Cutting a C₁₄H₁₄ non-Kekulé diradical with one hexagon into fragments: lower bounds in the Hubbard model

The molecule is C₁₄H₁₄, with the SMILES [CH2]C([CH2])=Cc1ccc(C=CC=C)cc1. Its 14 carbons, numbered in that order, have one π orbital each, and the 14 bonds are 1–2–3, 4–5–…–12, 13–14, 2–4, 5–14 and 8–13. The Hamiltonian is H = −t Σ hᵢⱼ + U Σ nᵢ↑nᵢ↓, where hᵢⱼ = Σσ (c†ᵢσ cⱼσ + h.c.) hops along a bond. Here t = 1 and U = 3, so energies are in units of t.

We bound E₀, the lowest energy of this finite lattice model with 14 π electrons, using interacting pieces of at most six atoms.

Bounds are rounded outwards (lower ones down, upper ones up), unless marked “about”. Gaps and percentages come from the printed numbers.

From above, the best determinant found, with Sᶻ = 1, gives −8.200 and a matrix-product state of bond dimension 200 gives E₀ ≤ −9.472, with a hopping energy of −14.9. For a lower bound, put xᵢ = nᵢ − 1 and qᵢ = xᵢ²/2. Since Σxᵢ = 0, the on-site terms equal 3Σqᵢ. If H is cut into pieces, E₀ is at least the sum of their lowest eigenvalues, each taken over all electron numbers N and spins S (Anderson's bound).

Start with the stars (an atom and its neighbours). A piece that lies inside a larger one is dropped. Each term is shared equally among those of the 11 pieces that contain it. Like pieces share a row.

piece | how many | N, S | energy ≥
−(h₁₂ + h₂₃) − (1/2)h₂₄ + 3(q₁ + q₃) + (3/2)q₂ + q₄ | 1 | 4, 1 | −1.8672
−(1/2)(h₂₄ + h₄₅) + (3/2)q₂ + q₄ + (3/4)q₅ | 1 | 3, 1/2 | −0.8921
−(1/2)(h₄₅ + h₅₆ + h₅,₁₄) + q₄ + q₆ + q₁₄ + (3/4)q₅ | 2 | 4, 1 | −1.2180
−(1/2)(h₅₆ + h₆₇) + (3/4)q₅ + q₆ + q₇ | 5 | 3, 1/2 | −0.9389
−(1/2)(h₉,₁₀ + h₁₀,₁₁) + q₉ + q₁₀ + (3/2)q₁₁ | 1 | 3, 1/2 | −0.8624
−(1/2)h₁₀,₁₁ − h₁₁,₁₂ + q₁₀ + (3/2)q₁₁ + 3q₁₂ | 1 | 3, 1/2 | −1.3378

So E₀ ≥ −1.8672 − 0.8921 − 2×1.2180 − 5×0.9389 − 0.8624 − 1.3378 = −12.0900. The pieces' ground states disagree: ⟨h₂₄⟩ is 0.68 in {1, 2, 3, 4} but 1.10 in {2, 4, 5} (the symmetry-averaged trial state has 0.90), and ⟨q₄⟩ is 0.042 in {1, 2, 3, 4} but 0.168 in {2, 4, 5} (the trial state has 0.113). Moving a little of a term to the piece where it contributes the higher energy raises the sum.

The next table tunes the shares, then adds a free-electron piece that spans the whole graph (its minimum is −Σ|one-electron levels|), and then lets overlapping pieces trade terms Sᵢ·Sⱼ, xᵢxⱼ and longer hops that cancel in the sum. A linking piece is a bond that those rings miss, with its neighbours if that makes at most six.

pieces | how many | atoms in each | equal | tuned | free piece | trades | gap/hopping energy | seconds
bonds | 14 | 2 | −19.48 | −19.41 | −14.48 | −14.48 | 34% | 2.4
stars | 11 | 3–4 | −12.09 | −10.84 | −10.84 | −10.76 | 8.6% | 4.6
connected triples | 17 | 3 | −13.11 | −12.16 | −11.84 | −11.79 | 16% | 4.6
hexagons with linking pieces | 6 | 4–6 | −11.88 | −10.38 | −10.38 | −10.14 | 4.5% | 15
connected sets of four | 21 | 4 | −12.97 | −10.70 | −10.70 | −10.28 | 5.4% | 10
bonds with all their neighbours | 11 | 4–5 | −12.05 | −10.46 | −10.46 | −10.09 | 4.1% | 9.1

For the bonds with all their neighbours, the three steps remove 62%, 0% and 14% of the equal shares' gap. The bonds with all their neighbours end above the hexagons with linking pieces, although the latter have up to six atoms. Without the free piece, the tuned bonds do worse than simply dropping U, which gives about −17.06.

Here is a whole certificate on the hexagons with linking pieces, with the shares from the column “tuned” rounded. One piece is left with no terms. A piece's slack is its mean in the trial state less its bound.

piece | copies | N, S | energy ≥ | slack
−(h₁₂ + h₂₃) − 0.9h₂₄ − 0.2h₄₅ + 3(q₁ + q₃) + 3.1q₂ + 1.7q₄ − 0.2q₅ | 1 | 4, 1 or 6, 1 | −2.056 | 0.062
−0.1h₂₄ − 0.8h₄₅ − 0.6(h₅₆ + h₅,₁₄) − 0.1q₂ + 1.3q₄ + 2.9q₅ + 0.1(q₆ + q₁₄) | 1 | 5, 1/2 | −1.608 | 0.210
−0.4(h₅₆ + h₅,₁₄) − (h₆₇ + h₁₃,₁₄) − 0.6(h₇₈ + h₈,₁₃) + 0.3q₅ + 2.9(q₆ + q₇ + q₁₃ + q₁₄) + 0.8q₈ | 1 | 6, 0 | −2.998 | 0.292
−0.4(h₇₈ + h₈,₁₃) − h₈₉ − 0.7h₉,₁₀ + 0.1(q₇ + q₁₃) + 2.2q₈ + 3.4q₉ + 0.7q₁₀ | 1 | 5, 1/2 | −1.924 | 0.276
−0.3h₉,₁₀ − (h₁₀,₁₁ + h₁₁,₁₂) − 0.4q₉ + 2.3q₁₀ + 3(q₁₁ + q₁₂) | 1 | 3, 1/2 or 5, 1/2 | −1.811 | 0.084

So E₀ ≥ −2.056 − 1.608 − 2.998 − 1.924 − 1.811 = −10.397. The slacks add up to 0.924, which is this certificate's gap up to rounding, and 32% of that lies in the piece on {5, 6, 7, 8, 13, 14}. The best entry in the table of all the cuts gives −10.09 ≤ E₀ ≤ −9.472.